Is there a gap in a qutrit chain with the moves 02 ↔ 10 and 12 ↔ 21?

Each site of an infinite chain has the states |0⟩, |1⟩, |2⟩, and H = Σhᵢ, where hᵢ acts on 2 consecutive sites as P₁ + P₂ + P₃, with orthogonal projectors on
P₁: 3|02⟩ − |10⟩
P₂: |12⟩ − |21⟩
P₃: |01⟩
Bound Δ, the infimum of the positive spectrum over all finite defects and domain walls between zero-energy states.

Lower bounds on the levels εₘ are rounded down.

The moves conserve the count N(1) + N(2). Up to period 3, the repeating patterns on which no term acts are 0, 1 and 2.

On 3 sites, h₁+h₂ splits the strings on which it acts into connected classes:
001 (and 2 more with this spectrum): 1
002 010: [[9,−3], [−3,11]]/10, characteristic polynomial 10x² − 20x + 9, eigenvalues (10 − √10)/10, (10 + √10)/10
012 021 101: [[15,−5,0], [−5,14,−3], [0,−3,11]]/10, characteristic polynomial (x − 2)(20x² − 40x + 19), eigenvalues (10 − √5)/10, (10 + √5)/10, 2
020 100: [[9,−3], [−3,1]]/10, eigenvalues 0, 1
022 102 110: [[9,−3,0], [−3,10,−3], [0,−3,1]]/10, eigenvalues 0, 7/10, 13/10
112 121 211 (and 1 more with this spectrum): [[1,−1,0], [−1,2,−1], [0,−1,1]]/2, eigenvalues 0, 1/2, 3/2
120 202 210: [[5,0,−5], [0,9,−3], [−5,−3,6]]/10, characteristic polynomial x(20x² − 40x + 19), eigenvalues 0, (10 − √5)/10, (10 + √5)/10

Lower bounds. Let εₘ be the least nonzero level of m consecutive terms with open ends. Terms more than 1 apart commute, so their products are ≥ 0, and ‖h‖ ≤ 1. Squaring the block and adding its translates, as Knabe did, then gives Δ ≥ (mεₘ − 1)/(m − 1), which no length below makes positive. A semidefinite program also looks for a γ for which H² − γH splits into positive m-term pieces and positive distant products, so Δ ≥ γ.
m | largest matrix | εₘ ≥ | in the class of | unknowns in the program | γ | seconds
2 | 3 | 1/2 | 112 | 3 | none | 0.02
3 | 6 | 0.2928 | 1112 | 25 | none | 0.05
4 | 10 | 0.1909 | 11112 | 147 | none | 0.1
5 | 20 | 0.1339 | 111112 | – | not run | 0.1
6 | 35 | 0.0990 | 1111112 | – | not run | 0.3
7 | 70 | 0.0761 | 11111112 | – | not run | 0.6
8 | 126 | 0.0603 | 111111112 | – | not run | 2

Upper bounds. H maps a finite defect in such patterns only to other shapes and positions of it, and any positive level among these is at least Δ (z is the Bloch phase per step, tried at ±1). A search of hundreds of defects for low levels gave these examples:
- …000 111… cannot move. On it H = 1.
- …111 0 222… only hops, in steps of 1. On it 10H = 10 − 3z − 3z⁻¹. At z = 1 this is 2/5.
- …111 2 111… only hops, in steps of 1. On it 2H = 2 − z − z⁻¹. Its rank is 0 at z = 1 but 1 at z = −1. So a band rises continuously from zero, as about 0.50 times the squared change in wave number.

Hence Δ = 0, and no block of any length could give a positive bound.